A one-dimensional cluster ABCD with contact forces

The real line holds one particle A of mass 2, one particle B of mass 4, one particle C of mass 1 and one particle D of mass 2. H = Σpᵢ²/2mᵢ + Σgᵢⱼδ(xᵢ − xⱼ) over six pairs (ħ = 1), where g(AB) = −2, g(AC) = −1, g(AD) = 1, g(BC) = −1, g(BD) = −2 and g(CD) = −3. Is ABCD stable, and where is the bottom E of its spectrum?

Decimal bounds, including those on the margin of stability, are rounded outwards (lower ones down, upper ones up). Percentages come from the printed bounds.

A pair of reduced mass μ has the cusp exp(−κ|x|), with κ = −μg: κ(AB) = 2 × 4/3 = 8/3, κ(AC) = 1 × 2/3 = 2/3, κ(AD) = −1 × 1 = −1, κ(BC) = 1 × 4/5 = 4/5, κ(BD) = 2 × 4/3 = 8/3 and κ(CD) = 3 × 2/3 = 2. So AB is bound at −½ × 8/3 × 2 = −8/3, AC is bound at −½ × 2/3 × 1 = −1/3, BC is bound at −½ × 4/5 × 1 = −2/5, BD is bound at −½ × 8/3 × 2 = −8/3 and CD is bound at −½ × 2 × 3 = −3.

Hall–Post: the internal kinetic energy is the sum of the pairs' relative ones with weights (mᵢ + mⱼ)/9, and each weight divides that pair's energy. Dropping the AD repulsion leaves E ≥ −(8/3)/(2/3) − (1/3)/(1/3) − (2/5)/(5/9) − (8/3)/(2/3) − 3/(1/3) = −468/25 = −18.7200.

Barta: E is at least the least Hψ/ψ of any positive ψ. The product ψ of the six cusps cancels every δ, and decays in each gap at the rate a = Σκ of the pairs spanning it. With vᵢ = −∂ᵢ ln ψ/mᵢ, the twelve orderings up to reflection have
ordering | a | v | Hψ/ψ = −Σ½mv² | probability
ABCD | 7/3, 47/15, 11/3 | −7/6, −1/5, −8/15, 11/6 | −89/18 | 0.1731
ABDC | 7/3, 47/15, 52/15 | −7/6, −1/5, −1/6, 52/15 | −673/90 | 0.1831
ACBD | 7/3, 67/15, 11/3 | −7/6, −32/15, 1/5, 11/6 | −637/90 | 0.1214
ACDB | 7/3, 67/15, 92/15 | −7/6, −32/15, −5/6, 23/15 | −271/30 | 0.0726
ADBC | 7/3, 8, 52/15 | −7/6, −17/6, 17/15, 52/15 | −539/30 | 0.0717
ADCB | 7/3, 8, 92/15 | −7/6, −17/6, 28/15, 23/15 | −95/6 | 0.0405
BACD | 92/15, 47/15, 11/3 | −23/15, 3/2, −8/15, 11/6 | −941/90 | 0.0659
BADC | 92/15, 47/15, 52/15 | −23/15, 3/2, −1/6, 52/15 | −1169/90 | 0.0697
BCAD | 92/15, 8, 11/3 | −23/15, −28/15, 13/6, 11/6 | −29/2 | 0.0258
BDAC | 92/15, 67/15, 52/15 | −23/15, 5/6, 1/2, 52/15 | −1049/90 | 0.0489
CABD | 52/15, 67/15, 11/3 | −52/15, −1/2, 1/5, 11/6 | −97/10 | 0.0817
CBAD | 52/15, 8, 11/3 | −52/15, −17/15, 13/6, 11/6 | −499/30 | 0.0456
The least value, in ADBC, proves E ≥ −539/30 ≥ −17.9667. The probabilities go as 1/Πa, and averaging with their unrounded values gives E ≤ −9.7591.

The v need not be a gradient. Squaring ∂ᵢ + mᵢvᵢ proves E ≥ −max Σ½mv² whenever the separation speeds of two neighbours, before and after their exchange, add up to at least −2g: 4 for AB, 2 for AC, −2 for AD, 2 for BC, 4 for BD and 6 for CD. The optimum rounds to this, with v reversed and negated in mirror images.
ordering | v | Σ½mv²
ABCD | −1.88, −0.26, −0.37, 2.6 | 10.49805
ABDC | −1.74, −0.38, 0.65, 3.68 | 10.5101
ACBD | −1.67, −1.98, 0.13, 2.39 | 10.495
ACDB | −1.55, −2.6, −0.21, 1.53 | 10.5084
ADBC | −0.81, −2.17, 0.8, 2.76 | 10.4538
ADCB | −0.89, −2.35, 1.26, 1.3 | 10.4884
BACD | −1.49, 0.89, −0.37, 2.27 | 10.45365
BADC | −1.36, 1.28, −0.16, 3.2 | 10.4832
BCAD | −1.37, −1.29, 1.97, 1.43 | 10.51165
BDAC | −1.42, 0.86, 0.3, 3.35 | 10.47365
CABD | −3.27, −0.96, 0.29, 2.01 | 10.47635
CBAD | −2.79, −0.87, 1.88, 1.24 | 10.47785
In ABDC, for instance, AB has 1.36 + 2.64 = 4 with BADC, BD has 1.03 + 2.97 = 4 with ADBC and DC has 3.03 + 2.97 = 6 with ABCD. Hence E ≥ −10.51165.

For an upper bound, let the rate in a gap depend freely on the two groups that it separates: a = 2.9 for A–BCD, 6 for B–ACD, 3.3 for C–ABD, 4.2 for D–ABC, 3.9 for AB–CD, 5 for AC–BD and 7.4 for AD–BC.
ordering | probability | v | Σ½mv² | contacts Σga
ABCD | 0.1312 | −1.45, −0.25, −0.3, 2.1 | 6.683 | −5.8 − 3.9 − 12.6 = −22.3
ABDC | 0.1670 | −1.45, −0.25, 0.3, 3.3 | 7.763 | −5.8 − 7.8 − 9.9 = −23.5
ACBD | 0.1024 | −1.45, −2.1, 0.2, 2.1 | 8.798 | −2.9 − 5 − 8.4 = −16.3
ACDB | 0.0717 | −1.45, −2.1, −0.5, 1.5 | 9.058 | −2.9 − 15 − 12 = −29.9
ADBC | 0.0880 | −1.45, −2.25, 1.025, 3.3 | 14.71 | 2.9 − 14.8 − 3.3 = −15.2
ADCB | 0.0484 | −1.45, −2.25, 1.4, 1.5 | 12.65 | 2.9 − 22.2 − 6 = −25.3
BACD | 0.0634 | −1.5, 1.05, −0.3, 2.1 | 10.06 | −12 − 3.9 − 12.6 = −28.5
BADC | 0.0807 | −1.5, 1.05, 0.3, 3.3 | 11.14 | −12 + 3.9 − 9.9 = −18
BCAD | 0.0334 | −1.5, −1.4, 1.6, 2.1 | 12.45 | −6 − 7.4 + 4.2 = −9.2
BDAC | 0.0630 | −1.5, 0.5, 0.85, 3.3 | 10.92 | −12 + 5 − 3.3 = −10.3
CABD | 0.0900 | −3.3, −0.85, 0.2, 2.1 | 10.66 | −3.3 − 10 − 8.4 = −21.7
CBAD | 0.0608 | −3.3, −1.025, 1.6, 2.1 | 14.52 | −3.3 − 14.8 + 4.2 = −13.9
The unrounded entries give E ≤ −10.1272, and sums of 3, 8 and 24 such functions give −10.1790, −10.2421 and −10.2569 (1.0 s).

Against E ≤ −10.2569, relative gaps are 83% for Hall–Post, 75% for Barta and 2.2% for the unrounded v, whose bound is −10.4858 (30 ms). Dropping the AD repulsion lowers that to −11.927. Uncertified, the optimum's multipliers (and the trial state) give probability 0.140 (0.157) to ABDC, 0.099 (0.116) to ABCD and 0.117 (0.097) to ADBC, the trial state's three likeliest orderings, while ⟨δ⟩ is 2.67 (2.63) for AB, 1.56 (1.52) for AC, 1.11 (1.33) for AD, 2.02 (2.01) for BC, 2.99 (2.95) for BD and 2.40 (2.37) for CD.

The same bound on the fragments gives thresholds of at least −7.5599 for A + BCD, −17/3 for AB + CD, at least −4.5001 for C + ABD, at least −4.0107 for D + ABC, at least −3.2098 for B + ACD, −3 for AC + BD and −2/5 for AD + BC. So ABCD is stable, by at least 2.6970, or about 26% of |E|.